Rydberg blockade on a 27-site patch of the honeycomb lattice, at detuning Δ = 2

27 atoms sit on a triangular grid of spacing 1 (dots are empty):
 1   .   2   3   .   4   .
   5   6   .   7   8   .
 .   .   9  10   .  11  12
   .  13   .  14  15   .
 .   .  16  17   .  18  19
  20  21   .  22  23   .
24   .  25  26   .  27   .
A radius of 2.3 blockades 106 pairs. No such pair may be doubly excited. In units of half the Rabi frequency, H = −Σ σˣᵢ − Δk on the allowed configurations, where k counts excited atoms and Δ = 2. Bound the lowest energy E₀.

Bounds, including those on Hψ/ψ, ⟨k⟩ and the cliques' levels, are rounded outwards (lower ones down, upper ones up). Widths come from the printed bounds.

Keeping the blockade only inside the cliques {1,2,5,6}, {3,4,7,8}, {9,10,13,14,16,17}, {11,12,15,18,19}, {20,21,24,25}, {22,23,26,27} enlarges the space, which can only lower the energy. Each clique is then a superatom whose drive grows as √size, with lowest level −(2 + √(4 + 4×6))/2 > −3.646, −(2 + √(4 + 4×5))/2 > −3.45 and −(2 + √(4 + 4×4))/2 > −3.237, so E₀ ≥ −3.646 − 3.45 − 4×3.237 = −20.044.

Off-diagonal elements are ≤ 0, so E₀ ≥ min Hψ/ψ for any ψ > 0 (Barta). The N(k) configurations with k excitations leave at most F(k) atoms free to be excited. Take ψ = 0.72ᵏ. Then Hψ/ψ (last column) is lowest for an excited set that leaves the most free:
k | N | such a set | its free atoms | F | −k/0.72 − 2k − 0.72F ≥
0 | 1 | {} | {1…27} | 27 | −19.44
1 | 27 | {1} | {3,4,7…27} | 23 | −19.95
2 | 245 | {1,24} | {3,4,7…19,22,23,26,27} | 19 | −20.46
3 | 932 | {1,3,24} | {11…19,22,23,26,27} | 13 | −19.53
4 | 1486 | {1,3,13,24} | {11,12,15,18,19,22,23,26,27} | 9 | −20.04
5 | 868 | {1,3,13,24,26} | {11,12,15,18,19} | 5 | −20.55
6 | 129 | {1,3,11,13,22,24} | {} | 0 | −20.34
So this ψ gives E₀ ≥ −20.55. From above, ψ = 0.95ᵏ weights the rows by N×0.9025ᵏ ≈ 1, 24.4, 200, 685, 986, 520, 69.7. The unrounded weights give ⟨k⟩ ≥ 3.7979, so E₀ ≤ −(2 + 2/0.95)⟨k⟩ ≤ −15.59.

Now let ψ be any function of k. Barta gives E₀ ≥ −20.17 if every ratio r(k) = ψ(k+1)/ψ(k) has F(k)r(k) ≤ 20.17 − 2k − k/r(k−1). Rounding each down:
  r(0) = 20.17/27 → 0.747
  r(1) = (20.17 − 2 − 1/0.747)/23 → 0.7317
  r(2) = (20.17 − 4 − 2/0.7317)/19 → 0.7071
  r(3) = (20.17 − 6 − 3/0.7071)/13 → 0.7636
  r(4) = (20.17 − 8 − 4/0.7636)/9 → 0.7701
  r(5) = (20.17 − 10 − 5/0.7701)/5 → 0.7354
and finally 20.17 − 12 − 6/0.7354 ≈ 0.011 ≥ 0. This is a tridiagonal eigenproblem with squared off-diagonals (k+1)F(k) = 27, 46, 57, 52, 45, 30. Rayleigh's upper bound replaces F(k) by its mean (k+1)N(k+1)/N(k), giving 27, 2²×245/27 ≈ 36.3, 3²×932/245 ≈ 34.2, 4²×1486/932 ≈ 25.5, 5²×868/1486 ≈ 14.6, 6²×129/868 ≈ 5.35.

Or each excited atom brings its own factor:
atoms | neighbours | factor | true occupation ≈
1, 24 | 1: {2,5,6} | 0.93 | 0.67
4, 27 | 4: {3,7,8,11,12} | 0.95 | 0.23
5, 20 | 5: {1,2,6,9,13} | 0.93 | 0.08
12, 19 | 12: {4,8,11,15,18,19} | 0.78 | 0.23
2, 25 | 2: {1,3,5,6,7,9,10} | 0.63 | 0.04
3, 26 | 3: {2,4,6…10} | 0.78 | 0.34
6, 21 | 6: {1,2,3,5,7,9,10,13} | 0.63 | 0.01
8, 23 | 8: {3,4,7,10,11,12,14,15} | 0.76 | 0.05
11, 18 | 11: {4,7,8,10,12,14,15,18,19} | 0.65 | 0.07
13 | 13: {5,6,9,10,14,16,17,20,21} | 0.9 | 0.36
7, 22 | 7: {2,3,4,6,8,9,10,11,14,15} | 0.65 | 0.08
9, 16 | 9: {2,3,5,6,7,10,13,14,16,17} | 0.62 | 0.07
15 | 15: {7,8,10,11,12,14,17,18,19,22,23} | 0.66 | 0.08
10, 17 | 10: {2,3,6,7,8,9,11,13…17} | 0.53 | 0.04
14 | 14: {7…11,13,15,16,17,18,22,23} | 0.61 | 0.09
Of the 3688 configurations, none is worse than the first of these three:
  {4,6,14,19,20,26} excited, none free: −12 − 1/0.95 − 1/0.63 − 1/0.61 − 2/0.78 − 1/0.93 ≥ −19.919
  {2,4,14,19,20,26} excited, none free: −12 − 1/0.63 − 1/0.95 − 1/0.61 − 2/0.78 − 1/0.93 ≥ −19.919
  {4,6,14,19,24,26} excited, none free: −12 − 1/0.95 − 1/0.63 − 1/0.61 − 2/0.78 − 1/0.93 ≥ −19.919
So E₀ ≥ −19.919, against −20.55 with one factor.

Barta's and Rayleigh's bounds, each optimized separately, with parameters counted after symmetry and widths relative to the 4.7459 that driving provably gains below −12:
  ψ(k), from the two tridiagonal eigenvalues (6 parameters): [−20.1679, −15.7510], 93%
  a factor per excited atom (15 parameters, 0.1 s): [−19.8911, −16.4989], 71%
  × a function of k (20 parameters, 0.1 s): [−18.7094, −16.5335], 46%
  × a factor per free atom (34 parameters, 0.4 s): [−17.4806, −16.7018], 16%
  × pair factors at distance 2 in the blockade graph (95 parameters, 3 s): [−17.1901, −16.7123], 10%
  eigenvector (all 3688 configurations): [−16.7460, −16.7459]

Elsewhere ψ(k) gives [−5.57, −4.89] at Δ = −4, [−12.81, −9.95] at Δ = 0 and [−121.48, −120.26] at Δ = 20. For large Δ the ends approach −6Δ − 30/Δ and −6Δ − 5.35/Δ.